Free energy of a spin-1 Heisenberg cluster of seven sites

Quantum spins a, b, c, d, e, f, g of size 1 have H = ΣJ S·S′ = −(a·b + c·e + d·f + d·g) + a·e + b·c + c·f + c·g + d·e + e·f. With ħ and Boltzmann's constant 1, bound F = −T ln Z at T = 3.

Bounds are rounded outwards (lower ones down, upper ones up), and the gaps between them come from the printed numbers.

There are 3⁷ = 2187 states. With X = S(S + 1) = 2, the means mₙ of Hⁿ over them are m₁ = 0, m₂ = ΣJ²XX′/3 = (4×2² + 6×2²)/3 = 40/3 and, with two triangles, cef and def, m₃ = (2/3)ΣΠ(JX) − ΣJ³XX′/6 = (2/3)(−2×8) − 8/6 = −12. Exact integer traces give the next ones as 4768/9, −12220/9, 908840/27, −1350860/9.

Adding angular momenta, −a·b ≥ −1, e·(a + d + f) ≥ −4, c·(b + f + g) ≥ −4, −c·e ≥ −1 and −d·(f + g) ≥ −2, so H ≥ −12. Likewise −a·b ≤ 2, e·(a + d + f) ≤ 3, c·(b + f + g) ≤ 3, −c·e ≤ 2 and −d·(f + g) ≤ 3, so H ≤ 13.

Z/2187 is the mean over the spectrum of φ(x) = exp(−(1/3)x), whose derivatives alternate in sign. A Gauss, Radau or Lobatto rule replaces the spectrum by a few weighted nodes with the same first K moments. It fixes none, one or both of those two ends as nodes, and the others are the roots of an orthogonal polynomial. By Hermite's remainder it overestimates Z if it has a node at −12, and otherwise underestimates it.
K = 2: Radau gives (5/59) φ(−12) + (54/59) φ(10/9) ≈ 4.627 + 0.632, so F ≥ −28.051.
   Radau gives (507/547) φ(−40/39) + (40/547) φ(13) ≈ 1.30466 + 0.00096, so F ≤ −23.870.
K = 3: Lobatto gives 0.05138 φ(−12) + 0.9137 φ(19/107) + 0.03495 φ(13) ≈ 2.805 + 0.861 + 0.0005, so F ≥ −26.969.
   Gauss, from the roots of 30x² + 27x − 400, gives 0.43884 φ(−4.1291) + 0.5612 φ(3.229) ≈ 1.7380 + 0.1913, so F ≤ −25.042.
K = 4: Radau, from the roots of 2697x² − 4482x − 28283, gives 0.0185493 φ(−12) + 0.57940 φ(−2.5123) + 0.40205 φ(4.174) ≈ 1.0128 + 1.3387 + 0.1000, so F ≥ −25.761.
   Radau, from the roots of 15063x² + 43497x − 170132, gives 0.31803 φ(−5.102) + 0.67153 φ(2.214) + 0.010441 φ(13) ≈ 1.742 + 0.321 + 0.0001, so F ≤ −25.243.
K = 5: Lobatto, from the roots of 553866x² + 93021x − 5988263, gives 0.012973 φ(−12) + 0.46486 φ(−3.373) + 0.51705 φ(3.205) + 0.0051127 φ(13) ≈ 0.708 + 1.431 + 0.178 + 7×10⁻⁵, so F ≥ −25.592.
   Gauss, from the roots of x³ + 2.11306x² − 37.8316x − 16.1742, gives 0.13186 φ(−7.1124) + 0.64511 φ(−0.41965) + 0.2230 φ(5.419) ≈ 1.4117 + 0.7420 + 0.0366, so F ≤ −25.422.
K = 6: Radau, from the roots of x³ − 1.78639x² − 31.3513x + 24.7187, gives 0.007006 φ(−12) + 0.24316 φ(−5.1829) + 0.6085 φ(0.7692) + 0.1413 φ(6.200) ≈ 0.3825 + 1.3683 + 0.4709 + 0.0179, so F ≥ −25.490.
   Radau, from the roots of x³ + 4.7366x² − 30.256x − 45.806, gives 0.090305 φ(−7.8481) + 0.5809 φ(−1.318) + 0.3267 φ(4.429) + 0.002091 φ(13) ≈ 1.235 + 0.901 + 0.075 + 3×10⁻⁵, so F ≤ −25.451.

Twenty traces took 3 s. Gaps are relative to −T ln 2187 − F, which is 2.40 at the last row's midpoint, and K = 11 is skipped.
K | F ≥ | F ≤ | gap
6 | −25.490 | −25.451 | 1.6%
7 | −25.4780 | −25.4687 | 0.39%
8 | −25.4727 | −25.4709 | 0.075%
9 | −25.47218 | −25.47183 | 0.015%
10 | −25.471986 | −25.471929 | 0.0024%
12 | −25.4719640 | −25.4719627 | 5.4×10⁻⁵%
For the lower bound at K = 6, the bond-by-bond floor −16 gives −25.521, and the floor −11.56 from a certified diagonalization gives −25.487.

The susceptibility has χT = tr M²e^(−H/T)/Z, with M = ΣSᶻ. The same rules bound that trace, on the spectrum weighted by M², and it is divided by the opposite bound on Z. The mean of M² over all states is ΣX/3 = 14/3, that of M²H is (2/9)ΣJXX′ = 16/9, and higher powers of H give 1400/27, −152/9, 146600/81, −1082008/243. With K = 12:
T | F ≥ | F ≤ | χT ≥ | χT ≤
12 | −92.853 | −92.852 | 4.486 | 4.487
6 | −47.306 | −47.305 | 4.258 | 4.259
3 | −25.472 | −25.471 | 3.795 | 3.796
3/2 | −16.243 | −16.241 | 3.417 | 3.423
3/4 | −13.28 | −13.19 | 3.34 | 4.03